Frustrating spins 1/2 on a 12-site fragment of the face-centred cubic lattice

All 12 sites have spin s = 1/2. H = Σ J Sᵢ·Sⱼ over 21 bonds:
J = 2 on 1–3, 2–4, 3–8, 4–8, 6–9, 8–9, 8–10, 10–12
J = 1 on 3–5, 4–5, 4–7, 5–9, 5–10, 9–11
J = x on 2–5, 3–9, 4–10, 5–6, 5–8, 7–8, 8–11
As x rises from 0, bound the first point x* at which the ground state's total spin changes.

Bounds are rounded outwards (lower ones down, upper ones up), and the intercepts and slopes of the states' lines are rounded up. Percentages come from the printed bounds.

Write H = A + xB. For x ≤ 0, Lieb–Mattis applies to the sublattices {1,2,5,6,7,8,11,12} and {3,4,9,10}, of spins 8×1/2 = 4 and 4×1/2 = 2, so S = 2. Let E be the lowest energy with S = 2, and F that of the other 6 sectors. Certified diagonalization (<0.1 s) gives, at x = 0:
S | multiplets | energy ≥ | slope ⟨B⟩ ≤
0 | 132 | −7.828 | 0.256
1 | 297 | −8.270 | 0.888
2 | 275 | −8.522 | 1.329
3 | 154 | −6.160 | 1.356
4 | 54 | −3.497 | 1.235
5 | 11 | −0.176 | 1.064
The one sector left out has energy ≥ 5.499.

Split B into solvable pieces, with S(…) summing spins:
  S₈·S(5,7,11) ≥ −(1/2)×(3/2 + 1) = −1.25
  S₅·S(2,6) ≥ −(1/2)×(1 + 1) = −1
  S₃·S₉ ≥ −(1/2)×(1/2 + 1) = −0.75; likewise S₄·S₁₀
So B ≥ −1.25 − 1 − 2×0.75 = −3.75. By Weyl, F ≥ −8.27 − 3.75x while E's state at x = 0 gives E ≤ −8.521 + 1.329x, so x* ≥ 0.251/5.079 ≥ 0.0494.

E and F are concave, so they lie above their chords and below their states' lines ⟨A⟩ + x⟨B⟩. The spin holds while one of E's lines is under F's chords, and has changed once one of F's lines is under E's chords. A coarse scan first finds the spin changed at x = 1, so start there.
x = 1: E ≥ −7.391 with line −8.191 + 0.802x, and F ≥ −8.053 (S = 1) with line −6.763 − 1.289x.
  −8.521 + 1.329x minus F's chord is −0.251 at 0 and 0.861 at 1, so x* ≥ 1×0.251/1.112 ≥ 0.22.
  −6.763 − 1.289x minus E's chord is 1.759 at 0 and −0.661 at 1, so x* ≤ 1×1.759/2.42 ≤ 0.73.
x = 0.5: E ≥ −7.896 with line −8.475 + 1.161x, and F ≥ −7.861 (S = 1) with line −8.226 + 0.734x.
  [0, 0.5] is safe: at worst, at 0.5, −7.894 < −7.861.
  −8.475 + 1.161x minus F's chord is −0.0335 at 0.5 and 0.739 at 1, so x* ≥ 0.5 + 0.5×0.0335/0.7725 ≥ 0.52.
  −8.226 + 0.734x minus E's chord is 0.037 at 0.5 and −0.101 at 1, so x* ≤ 0.5 + 0.5×0.037/0.138 ≤ 0.64.
x = 0.7: E ≥ −7.674 with line −8.412 + 1.056x, and F ≥ −7.848 (S = 0) with line −7.565 − 0.402x.
  −8.475 + 1.161x minus F's chord is −0.0335 at 0.5 and 0.1857 at 0.7, so x* ≥ 0.5 + 0.2×0.0335/0.2192 ≥ 0.530.
  −7.565 − 0.402x minus E's chord is 0.13 at 0.5 and −0.1724 at 0.7, so x* ≤ 0.5 + 0.2×0.13/0.3024 ≤ 0.586.
x = 0.55: E ≥ −7.838 with line −8.463 + 1.138x, and F ≥ −7.824 (S = 1) with line −8.214 + 0.711x.
  [0.5, 0.55] is safe: at worst, at 0.55, −7.837 < −7.824.
  −8.463 + 1.138x minus F's chord is −0.0131 at 0.55 and 0.1816 at 0.7, so x* ≥ 0.55 + 0.15×0.0131/0.1947 ≥ 0.560.
  −7.565 − 0.402x minus E's chord is 0.0519 at 0.55 and −0.1724 at 0.7, so x* ≤ 0.55 + 0.15×0.0519/0.2243 ≤ 0.585.
x = 0.6: E ≥ −7.7817 with line −8.4491 + 1.1126x, and F ≥ −7.8139 (S = 0) with line −7.6526 − 0.2686x.
  −8.4491 + 1.1126x minus F's chord is −0.01317 at 0.55 and 0.03236 at 0.6, so x* ≥ 0.55 + 0.05×0.01317/0.04553 ≥ 0.564.
  −7.6526 − 0.2686x minus E's chord is 0.03767 at 0.55 and −0.03206 at 0.6, so x* ≤ 0.55 + 0.05×0.03767/0.06973 ≤ 0.578.
x = 0.57: E ≥ −7.8153 with line −8.4581 + 1.1279x, and F ≥ −7.8137 (S = 1) with line −7.8944 + 0.1419x.
  [0.55, 0.57] is safe: at worst, at 0.57, −7.815 < −7.814.
  −8.4581 + 1.1279x minus F's chord is −0.001497 at 0.57 and 0.03254 at 0.6, so x* ≥ 0.57 + 0.03×0.001497/0.034037 ≥ 0.5713.
  −7.8944 + 0.1419x minus E's chord is 0.001783 at 0.57 and −0.02756 at 0.6, so x* ≤ 0.57 + 0.03×0.001783/0.029343 ≤ 0.5719.

So 0.5713 ≤ x* ≤ 0.5719. The width is 0.11% of the lower end, and Weyl's bound reached 8.6% of that end. To first order in x, S = 1 would cross at (−8.27 + 8.522)/(1.329 − 0.888) ≈ 0.571. Classical spins start to cant near 0.588. Further diagonalization finds a ground state with S = 1 at x = 0.573, 1, 1.5 and 2; S = 0 at x = 3; S = 1 at x = 5 and 10.